Size consistency of a 2-RDM bound: the π electrons of methyl vinyl ketone with its C3–O bond stretched to 1.95 Å, far from two C–H σ bonds of the anion [O-]CCCl

A. Methyl vinyl ketone (C₄H₆O, SMILES C=CC(C)=O, with its heavy atoms numbered from the left), with its C3–O bond stretched from 1.21 to 1.95 Å. Bond lengths in Å: C1–C2 1.33. We keep 4 electrons in 4 atom-centred combinations of RHF/6-31G orbitals, and freeze the other 34. They are 1 = p(C1), 2 = p(C2), 3 = p(C3), 4 = p(O).

B. The anion C₂H₄ClO⁻ (SMILES [O-]CCCl, with its heavy atoms numbered from the left). Bond lengths in Å: C3–H7, C3–H8 1.09. We keep 4 electrons in 4 localized RHF/6-31G orbitals, and freeze the other 38. Filled in the mean field: 5 = σ(C3–H7), 6 = σ(C3–H8). Empty: 7 = σ*(C3–H7), 8 = σ*(C3–H8).

H = Σ h_pq E_pq + ½ Σ (pq|rs)(E_pq E_rs − δ_qr E_ps), where E_pq = a_p†a_q + b_p†b_q, and a and b annihilate up and down electrons. Our bounds are for this finite model, defined by these rounded integrals, with h_pq = h_qp, (pq|rs) = (qp|rs) = (rs|pq) and all others zero. All energies are in millihartree.
h11 = −983, h22 = −1078, h33 = −947, h44 = −1496, h55 = −2025, h66 = −2025, h77 = −1142, h88 = −1142, h12 = −146, h13 = 3, h14 = −3, h23 = −114, h24 = 3, h34 = −34, h56 = −151, h57 = −179, h58 = −55, h67 = −55, h68 = −179, h78 = −34
(11|11) = 616, (11|22) = 331, (11|33) = 202, (11|44) = 157, (22|22) = 625, (22|33) = 308, (22|44) = 169, (33|33) = 623, (33|44) = 255, (44|44) = 773, (55|55) = 692, (55|66) = 411, (55|77) = 636, (55|88) = 415, (66|66) = 692, (66|77) = 415, (66|88) = 636, (77|77) = 633, (77|88) = 418, (88|88) = 633
(12|12) = 5, (23|23) = 4, (34|34) = 1, (56|56) = 18, (57|57) = 159, (58|58) = 21, (67|67) = 21, (68|68) = 159, (78|78) = 21
(11|12) = −12, (11|23) = −2, (22|12) = −13, (22|13) = 1, (22|23) = −8, (22|24) = 1, (22|34) = −3, (33|12) = −3, (33|13) = −1, (33|23) = −9, (33|24) = 1, (33|34) = −9, (44|13) = 1, (44|23) = −2, (44|24) = 2, (44|34) = −8, (55|56) = 19, (55|57) = 1, (55|58) = 6, (55|67) = 29, (55|68) = 97, (55|78) = 6, (66|56) = 19, (66|57) = 97, (66|58) = 29, (66|67) = 6, (66|68) = 1, (66|78) = 6, (77|56) = 12, (77|57) = −11, (77|58) = 2, (77|67) = 21, (77|68) = 101, (88|56) = 12, (88|57) = 101, (88|58) = 21, (88|67) = 2, (88|68) = −11
(12|23) = 1, (56|57) = 8, (56|58) = 17, (56|67) = 17, (56|68) = 8, (56|78) = 15, (57|58) = 3, (57|67) = −5, (57|68) = 42, (57|78) = −6, (58|67) = 15, (58|68) = −5, (58|78) = 18, (67|68) = 3, (67|78) = 18, (68|78) = −6

A and B are so far apart that they don't interact, but we treat them as one system, so N = 8. Does the error of a lower bound add over the two, and how cheaply can we bound the energy E of the lowest singlet to within 0.1, using no density matrix that covers a whole molecule? The variational 2-RDM (two-electron reduced density matrix) lower bound, or bootstrap, is a semidefinite program. Its unknowns are the one- and two-body moments (expectation values), and it minimizes ⟨H⟩ under conditions that the true state meets. The moments that it finds, the minimizer, need not be those of any state. They can be taken real, and averaged over spin rotations, the changes of orbitals' signs that leave H unchanged and a common phase of A's orbitals. We start with the sum rules ⟨N⟩ = 8, ⟨E_pq N⟩ = 8⟨E_pq⟩ and ⟨S²⟩ = 0, and with ⟨O†O⟩ ≥ 0 for every O that removes two electrons (the P condition), adds two (Q) or moves one (G). At each step we try further conditions, going on to larger ones, up to a limit, if none gains much. We shortlist them by their results, and from that list keep the cheapest that meets the target, or else the cheapest that gains at least nine tenths as much as the best.

For orbital 1, say, α1 = a1†a1, β1 = b1†b1, α1′ = 1 − α1, n1 = E11, m1 = 2 − n1, q1 = n1 − 1, S1 is its spin, and s1 and d1 project on single and double occupation. A configuration lists the number of electrons in each orbital. The upper bound comes from a trial state, here the lowest singlet eigenvector, at −8707.236. Its main configurations, with their weights rounded down, are 11022200 52.4%, 02022200 18.6%, 10122200 7.9%, 20022200 6.7%, 01122200 6.5%, 11112200 3.6%. Numbers are computed in floating point unless they are called proved. Proved bounds are rounded outwards. Unproved energies and gains can be off by 1 in their last digit, as we round them so that they add up. Working uses the printed numbers, an expectation value given without working uses the unrounded moments, and a 0 may be a small number rounded.

The best way to share the electrons is A with 4 electrons and spin 0, at −3567.037, and B with 4 electrons and spin 0, at −5140.199. On each alone, P, Q and G leave gaps of 0.195 and 0.966, which add up to 1.161. H has no terms that link A and B, so equally good minimizers can differ in the moments that do, and a difference or violation there may cost no energy.

Step 1. P, Q and G give −8708.657, which leaves a gap of 1.421. We show a few of the moments, rounded, in units of 10⁻⁵. We mostly pick ones that differ a lot from the trial state's, or that a test below depends on.
moment | meaning | trial state | minimizer
d8 | σ*(C3–H8) of B doubly occupied | 854 | 914
m6n8 | holes in σ(C3–H8) of B times electrons in σ*(C3–H8) of B | 3485 | 3696
q1n7 | excess electrons in p(C1) of A times electrons in σ*(C3–H7) of B | −356 | 50
q1n8 | excess electrons in p(C1) of A times electrons in σ*(C3–H8) of B | −356 | 50
q2n3 | excess electrons in p(C2) of A times electrons in p(C3) of A | −8419 | −8571
S2·S3 | spin correlation of p(C2) of A and p(C3) of A | −5208 | −5393
E75² | a pair from σ(C3–H7) of B to σ*(C3–H7) of B | −18181 | −18725
Against the trial state, the minimizer changes the terms of H that move no electrons by +1.39. Among the others, it saves most on moving a pair from σ(C3–H7) of B to σ*(C3–H7) of B (−0.86), then a pair from σ(C3–H8) of B to σ*(C3–H8) of B (−0.86), then an electron from p(O) of A to p(C3) of A (−0.52).

From the trial state to the minimizer, A's mean number of electrons goes 4.0000 → 4.0012, its variance 0.0000 → 0.0001 and its squared spin 0.0000 → 0.0005. A's energy changes by −0.508, and B's by −0.913.

To find the numbered tests, we scan thousands of simple inequalities at the minimizer, and pick a few that it breaks, favouring short ones with a large estimated gain.

(1) X = α1 + α2 + α3 − 1 takes integer values, so X(X − 1) ≥ 0.
⟨½X(X − 1)⟩ = ⟨1 − α1 − α2 − α3 + α1α2 + α1α3 + α2α3⟩ = 100000 − 40304 − 52086 − 10769 + 53 + 1611 + 1444 = −51, which is impossible. The trial state gives 0.

Erdahl's T1 condition is ⟨O†O + OO†⟩ ≥ 0 for any sum O of products of three annihilators. The three-body terms cancel.
(2) This tests the amplitude for moving a pair from σ(C3–H7) of B to σ(C3–H8) of B with the T1 operators u = a6b6a8 and v = a5b5a8, writing (u,v) for ⟨u†v + vu†⟩.
(u,u) = ⟨α6β6α8 + α6′β6′α8′⟩ = ⟨α8 + α6′β6′ − α6′α8 − β6′α8⟩ = 944 + 907 − 938 − 910 = 3
(v,v) = ⟨α5β5α8 + α5′β5′α8′⟩ = ⟨α8 + α5′β5′ − α5′α8 − β5′α8⟩ = 944 + 907 − 99 − 127 = 1625
(u,v) = ⟨a6†b6†b5a5⟩ = 265
For O = 7u − v, (O,O) = 49(3) + 1625 − 14(265) = −1938, which is impossible. The trial state gives 232.

(3) The spin of σ(C3–H7) of B can couple to σ*(C3–H8) of B only while that holds one electron, and S5·S8 is −¾ in a singlet and ¼ in a triplet. So S5·S8 ≤ ¼ s8.
⟨¼ s8 − S5·S8⟩ = ¼(59) − 43 = −28.25, which is impossible. The trial state gives 2.3.

T2 is like T1, but for products of a creator followed by two annihilators. T2′ extends T2 by letting each of its two squares add its own single annihilators, on any of the same orbitals, to O. Braces limit O to some orbitals. Three sets in braces give the orbitals for each of O's three factors. We can ask that a few orbitals have a positive reduced density matrix, with only the electron numbers and spins that the other orbitals can complete. Its higher moments are new unknowns, shared with any other condition on those orbitals. The Brillouin conditions are ⟨[H, E_pq]⟩ = 0, which holds in any eigenstate.
A condition's cost is its number of Lagrange multipliers: one for an equation or inequality, and r(r + 1)/2 for each spin block with r rows, which makes 6304 for P, Q and G. Its least eigenvalue is that of its matrix at the current minimizer, in the moments' units, with a row for each distinct product of operators. Its gain is the rise in the bound when we add it and solve again. A density matrix has a row for each allowed state. Higher moments are chosen to make the least eigenvalue as large as possible, even where kept conditions share them.
We usually include T1 or T2 on one whole molecule, drawn at random. To search for good orbitals for another condition, we estimate the gains of many choices, solve with up to three of the most promising, and list the best. Other candidates may just take the orbitals of a numbered test. In all we solve with 13 conditions, and list 9.
condition | cost | least eigenvalue | gain
(2) with any coefficients | 3 | −40 | 0.043
Brillouin conditions | 28 | – | 0.000
(3) for every choice of orbitals | 56 | – | 0.045
(1) for every choice of orbitals | 56 | – | 0.141
T2 on {7,8}†{5,6}{7,8} | 172 | −147 | 0.693
T1 on {5,6,7,8} | 220 | −101 | 1.061
density matrices of {1,2,3}, {5,7,8} and {6,7,8} | 315 | −8.5 | 0.979
T2′ on {7,8}†{5,6}{7,8} | 336 | −153 | 0.864
T2 on {1,2,3,4} | 2380 | −139 | 0.357
Nothing comes from the Brillouin conditions, since P, Q and G are the same in any orbitals, so that no rotation of the minimizer can lower its energy. We keep T1 on {5,6,7,8}, and the gap falls to 0.360.

Step 2. The unit is now 10⁻⁴.
moment | meaning | trial state | minimizer
q2m5 | excess electrons in p(C2) of A times holes in σ(C3–H7) of B | 8 | −34
q2m6 | excess electrons in p(C2) of A times holes in σ(C3–H8) of B | 8 | −34
q2n3 | excess electrons in p(C2) of A times electrons in p(C3) of A | −842 | −854
S7·S8 | spin correlation of σ*(C3–H7) of B and σ*(C3–H8) of B | −7 | −8
E34 | an electron from p(O) of A to p(C3) of A | 3159 | 3213

A's mean number of electrons goes 4.0000 → 4.0007, its variance 0.0000 → 0.0001 and its squared spin 0.0000 → 0.0002. A's energy changes by −0.418, and B's by +0.058.

(4) X = q1 + q2 + n3, the electrons in p(C1) of A, p(C2) of A and p(C3) of A less 2, takes integer values, so X² ≥ X.
⟨X⟩ = ⟨q1 + q2 + n3⟩ = −1941 + 418 + 2145 = 622
⟨X²⟩ = ⟨2 + n3 − s1 − s2 + 2 d3 + 2 q1q2 + 2 q1n3 + 2 q2n3⟩ = 20000 + 2145 − 6561 − 6408 + 2(43) + 2(−2740) + 2(−733) + 2(−854) = 608
⟨½X(X − 1)⟩ = ½(608) − ½(622) = −7, which is impossible. The trial state gives 1.1.

(5) W = 3 S7·S8 − 5 S6·S7 vanishes unless σ*(C3–H7) of B has an unpaired electron. If only orbital 8 has one too, W ≥ −9/4, and if only 6 has, W ≥ −5/4. If both have, W is −½ in the quartet and −3 or 4 in the doublets. So W ≥ −3 s7.
⟨3 s7 + 3 S7·S8 − 5 S6·S7⟩ = 3(12) + 3(−8) − 5(3) = −3, which is impossible. The trial state gives 1.1.

We solve with 11 conditions, and list 9.
condition | cost | least eigenvalue | gain
Brillouin conditions | 28 | – | 0.000
density matrix of {1,2,3} | 105 | −0.60 | 0.298
T1 on {1,2}{1,2,4}{2,3,4} | 146 | −6.3 | 0.304
T2 on {1,2,3,4}†{1}{2,3} | 172 | −3.9 | 0.100
T1 on {1,2,3,4} | 220 | −9.0 | 0.330
density matrices of {1,2,3}, {5,7,8} and {6,7,8} | 315 | −0.60 | 0.308
density matrices of {1,2,3}, {1,3,4} and {2,3,4} | 315 | −0.69 | 0.331
(5) for every choice of orbitals | 336 | – | 0.015
T2′ on {1,2,3} | 606 | −7.0 | 0.247
We keep the density matrix of {1,2,3}, and the gap falls to 0.062.

In place of our additions, the density matrices of {1,2,3,4} and {5,6,7,8} would treat each molecule exactly, cost 1890 and leave 0.000. Since H conserves A's number of electrons, we could also fix it with further sum rules, and take the least of the bounds for all possible numbers. For those nearest the trial state's, P, Q and G alone then give −7558.185 for 3, −8708.484 for 4 and −8227.579 for 5.

Our two additions cost 325, and meet the target. Leaving out each addition in turn would lose 1.019 and 0.298. For comparison, P, Q and G would leave 0.030 with all of T1 at a cost of 15792, or 0.000 with all of T2′ at a cost of 164856.

For the conditions that we kept, the Lagrange multipliers write H as a constant plus terms with nonnegative expectation values (a sum-of-squares certificate, too long to print). Rounding them and the trial state, checking in exact arithmetic and rounding the result outwards proves −8707.299 ≤ E ≤ −8707.236.
Evaluating the certificate in the trial state shows where the remaining gap is, rounded so as to add up: 0.017 in P, 0.007 in Q, 0.035 in G and 0.003 in the density matrix of {1,2,3}. The other condition has under 0.001.